Exact dimer ground states of a spin-(½, ½, 1) chain with one dimer and a lone spin per cell

Each cell n ∈ ℤ has spins aₙ, bₙ and cₙ of lengths ½, ½ and 1 (ħ = 1), in that order. With Tₙ = aₙ + bₙ,

H = D + λV, D = Σₙ 0.5 Tₙ², V = Σₙ [cₙ·Tₙ₊₁ − cₙ·Tₙ + cₙ₊₁·Tₙ].

Singlets on these dimers have energy 0. Bracket the range −λ₋ ≤ λ ≤ λ₊ in which no state is lower.

Bounds are rounded outwards (lower ones down, upper ones up), but values after ≈ are rounded to the nearest. Percentages come from the printed bounds.

If C is a spin, or a sum of spins, outside a dimer of total spin T, and has length at most ℓ, then −r T²/2 ≤ C·T ≤ ℓ T²/2, with r = 1 for ℓ = ½ and ℓ + 1 otherwise, the triplet being the worst case. H ≥ 0 as long as each dimer's term in D pays for its terms in λV.

For λ > 0, the terms of V, grouped by dimer, obey (cₙ₋₁ + cₙ₊₁)·Tₙ − cₙ·Tₙ ≥ −(3 + 1) Tₙ²/2, so λ₊ ≥ 1/4.

Any state with ⟨λV⟩ < 0 wins once |λ| > ⟨D⟩/|⟨V⟩|. Trial states that gained little or nothing are left out. As a product state that repeats every two cells, couple a₁ with b₁ to a singlet, so that ⟨a₁·b₁⟩ = −3/4; point c₁ up and a₂, b₂, c₂ down. Per cell this has ⟨D⟩ = 1/2 and ⟨V⟩ = −3/2, so λ₊ ≤ 1/3. The best state of a finite run, with singlets and unpolarized lone spins elsewhere, gives λ₊ ≤ 1/4 on c₁…c₃ (total spin 0). So λ₊ = 1/4 exactly. The upper bound comes from the finite run c₁…c₃, by a separate certificate that is not printed.

For λ < 0, the terms of −V, grouped by dimer, obey cₙ·Tₙ − (cₙ₋₁ + cₙ₊₁)·Tₙ ≥ −(2 + 2) Tₙ²/2, so λ₋ ≥ 1/4. H is also the sum of the translates of

0.25 T₁² + 0.25 T₂² + λ[c₁·T₂ − 0.5 c₁·T₁ − 0.5 c₂·T₂ + c₂·T₁],

which on a₁…c₂ first turns negative at |λ| = 0.2789 for total spin 0, 0.2789 for 1, 0.3597 for 2 and 0.5000 for 3 (and no sooner for any other), so λ₋ ≥ 0.278.

As a product state that repeats every two cells, couple a₁ with b₁ to a singlet, so that ⟨a₁·b₁⟩ = −3/4; couple c₂ with b₂ to total spin ½, pointing down, so that ⟨b₂·c₂⟩ = −1, ⟨cᶻ₂⟩ = −2/3 and ⟨bᶻ₂⟩ = 1/6; point c₁, a₂ up. Per cell this has ⟨D⟩ = 5/12 and ⟨V⟩ = 4/3, so λ₋ ≤ 5/16 ≈ 0.3125. Finite runs give λ₋ ≤ 0.2870 on c₁…c₃ (total spin 2). Sharing each term among its copies in a cluster, equally or optimally, gives these lower bounds on λ₋:

best cluster tried of each length | equal shares | optimized | short of 0.287 by | time
a₁…c₂ | 0.2789 | 0.2789 | 2.8% | 0.03 s
c₁…c₃ | 0.224 | 0.2869 | 0.035% | 0.06 s

So 0.2869 ≤ λ₋ ≤ 0.287. The lower bound comes from the row c₁…c₃, and the upper from the finite run c₁…c₃, by separate certificates that are not printed.